Bounds on the magnetization curve of the spin-1 Heisenberg antiferromagnet on a seven-coordinated tetragonal net, J = (2/3, 1/3, 1)

Spins 1 sit on an infinite seven-coordinated tetragonal net. Its 3D cell has four sites (A1 to A4), and A3(0,1,1) is A3 shifted by (0,1,1) cells. Each cell's 14 bonds form three symmetry classes:
class 1, J₁ = 2/3: A1–A3, A1–A3(0,1,1), A2–A4, A2–A4(−1,−1,0) (making chains)
class 2, J₂ = 1/3: A1–A4(1,0,1), A2–A3(0,0,1) (making dimers)
class 3, J₃ = 1: A1–A2, A1–A2(1,0,0), A1–A2(1,1,0), A1–A2(1,1,1), A3–A4, A3–A4(1,0,0), A3–A4(0,−1,0), A3–A4(0,−1,−1) (making separate nets)
H = Σ J Sᵢ·Sⱼ − h Σ Sᶻᵢ counts each bond once, with ħ = 1. Bound the ground-state energy per site e at every h ≥ 0, and the field h* at which all spins become polarized.

Decimal bounds and ranges are rounded outwards (lower ends down, upper ends up). Gaps come from the rounded bounds.

Let c₁, c₂, c₃ be the mean of ⟨S·S⟩ over each class, and m that of ⟨Sᶻ⟩. Then e = (2/3)c₁ + (1/6)c₂ + 2c₃ − hm. A piece with total spin T has Tᶻ ≤ T, so any rising line under its levels, plotted against T, is an operator inequality in Tᶻ. Averaged over the piece's symmetry copies, it holds for these means in any state. S₁, S₂, … are a piece's spins as listed, and a sum of spins shares its letter with its quantum number.

The bond A1–A3 has levels −2, −1, 1 at T = 0, 1, 2, so c₁ ≥ max[−2, 2m − 2, 4m − 3].
The bond A1–A4(1,0,1) likewise gives c₂ ≥ max[−2, 2m − 2, 4m − 3].
The bond A1–A2 likewise gives c₃ ≥ max[−2, 2m − 2, 4m − 3].
(a) On the six-arm star {A1, A2, A3, A2(1,0,0), A2(1,1,0), A3(0,1,1), A2(1,1,1)}, K = S₂+…+S₇ and T = S₁+K give S₁·K = (1/2)T(T+1) − (1/2)K(K+1) − 1. Its lowest level for each T is −2, −3, −4, −5, −6, −7, −1, 6 at T = 0, 1, 2, 3, 4, 5, 6, 7, and Tᶻ averages to 7m. So
  2c₁ + 4c₃ ≥ max[−7, 42m − 37, 49m − 43].
(b) On the square {A1, A3(0,0,1), A2, A4(1,0,1)} (opposite corners first), K = S₁+S₂, L = S₃+S₄ and T = K+L give K·L = (1/2)T(T+1) − (1/2)L(L+1) − (1/2)K(K+1). Its lowest level for each T is −6, −5, −3, 0, 4 at T = 0, 1, 2, 3, 4, and Tᶻ averages to 4m. So
  2c₂ + 2c₃ ≥ max[−6, 4m − 6, 8m − 7, 12m − 9, 16m − 12].
(c) On the complete bipartite graph of 2 + 4 sites {A1, A4, A2, A3, A2(1,1,0), A3(0,1,1)}, K = S₁+S₂, L = S₃+S₄+S₅+S₆ and T = K+L give K·L = (1/2)T(T+1) − (1/2)L(L+1) − (1/2)K(K+1). Its lowest level for each T is −6, −8, −10, −7, −3, 2, 8 at T = 0, 1, 2, 3, 4, 5, 6, and Tᶻ averages to 6m. So
  4c₁ + 4c₃ ≥ max[−10, 18m − 16, 24m − 19, 30m − 23, 36m − 28].
(d) On the five-arm star {A1, A2, A2(1,0,0), A2(1,1,0), A4(1,0,1), A2(1,1,1)}, K = S₂+…+S₆ and T = S₁+K give S₁·K = (1/2)T(T+1) − (1/2)K(K+1) − 1. Its lowest level for each T is −2, −3, −4, −5, −6, −1, 5 at T = 0, 1, 2, 3, 4, 5, 6, and Tᶻ averages to 6m. So
  c₂ + 4c₃ ≥ max[−6, 30m − 26, 36m − 31].

Minimizing e under these, with c₁ ≤ 1, c₂ ≤ 1, c₃ ≤ 1 and |m| ≤ 1, gives a broken line:
h | optimal c₁, c₂, c₃ | optimal m | e ≥
0 to 5/3 | −9/10, −4/5, −13/10 | 7/20 | −10/3 − (7/20)h
5/3 to 6 | −27/26, −19/26, −16/13 | 5/13 | −511/156 − (5/13)h
6 to 29/3 | −3/4, −1/2, −1 | 1/2 | −31/12 − (1/2)h
29/3 to 11 | −1/2, −1/4, −1/2 | 5/8 | −11/8 − (5/8)h
11 to 34/3 | 0, 0, 0 | 3/4 | −(3/4)h
above 34/3 | 1, 1, 1 | 1 | 17/6 − h
As e is concave in h, and its slope is at least −1, only the corners need proof, each by a positive combination of the inequalities. For example:
  h = 0: e = (2/3)(c₁ + 2c₃) + (1/6)(c₂ + 4c₃) ≥ −7/3 − 1 = −10/3
  h = 29/3: e = (7/6)(c₃ − 4m) + (1/6)(c₂ + c₃ − 6m) + (2/3)(c₁ + c₃ − 6m) ≥ −7/2 − 3/4 − 19/6 = −89/12
  h = 34/3: e = (2/3)(c₁ − 4m) + (1/6)(c₂ − 4m) + 2(c₃ − 4m) ≥ −2 − 1/2 − 6 = −17/2

Trial states give upper bounds. In the cone state the spins have azimuth 0° at A1, 180° at A2, 180° at A3, 0° at A4 in every cell, and one polar angle θ. So e ≤ −(5/2) sin²θ + (17/6) cos²θ − h cos θ, which is least at cos θ = (3/32)h, up to 1.
State 1 has A1 and A4 down and the rest up: c₁ = −1, c₂ = 1, c₃ = −1 and m = 0, so e ≤ −5/2.
State 2 has all spins up: c₁ = 1, c₂ = 1, c₃ = 1 and m = 1, so e ≤ 17/6 − h.

The pieces are added one at a time below. Gaps are relative to 2.500, the size of the trial energy at h = 0. The last column is what the inequalities allow once e is at most the trial energy, before that is rounded.
h | e ≥ from bonds | with (a) | with (b) | with (c) | with (d) | e ≤ | gap | m over its saturated value
0 | −5.667 | −4.000 | −3.834 | −3.834 | −3.334 | −2.500 (state 1) | 33% | ≤ 0.51
2 | −5.667 | −4.139 | −4.056 | −4.045 | −4.045 | −2.687 (cone) | 54% | ≤ 0.62
4 | −5.667 | −4.973 | −4.889 | −4.815 | −4.815 | −3.250 (cone) | 63% | ≤ 0.72
6 | −5.834 | −5.834 | −5.750 | −5.584 | −5.584 | −4.187 (cone) | 56% | 0.14 to 0.81
8 | −6.834 | −6.834 | −6.750 | −6.584 | −6.584 | −5.500 (cone) | 43% | 0.27 to 0.90
10 | −7.834 | −7.834 | −7.750 | −7.625 | −7.625 | −7.187 (cone) | 18% | 0.40 to 0.99

Above h = 34/3 the lower bound equals the polarized state's energy, so h* ≤ 34/3. The cone is lower than that state up to h = 32/3. So 10.666 ≤ h* ≤ 11.334.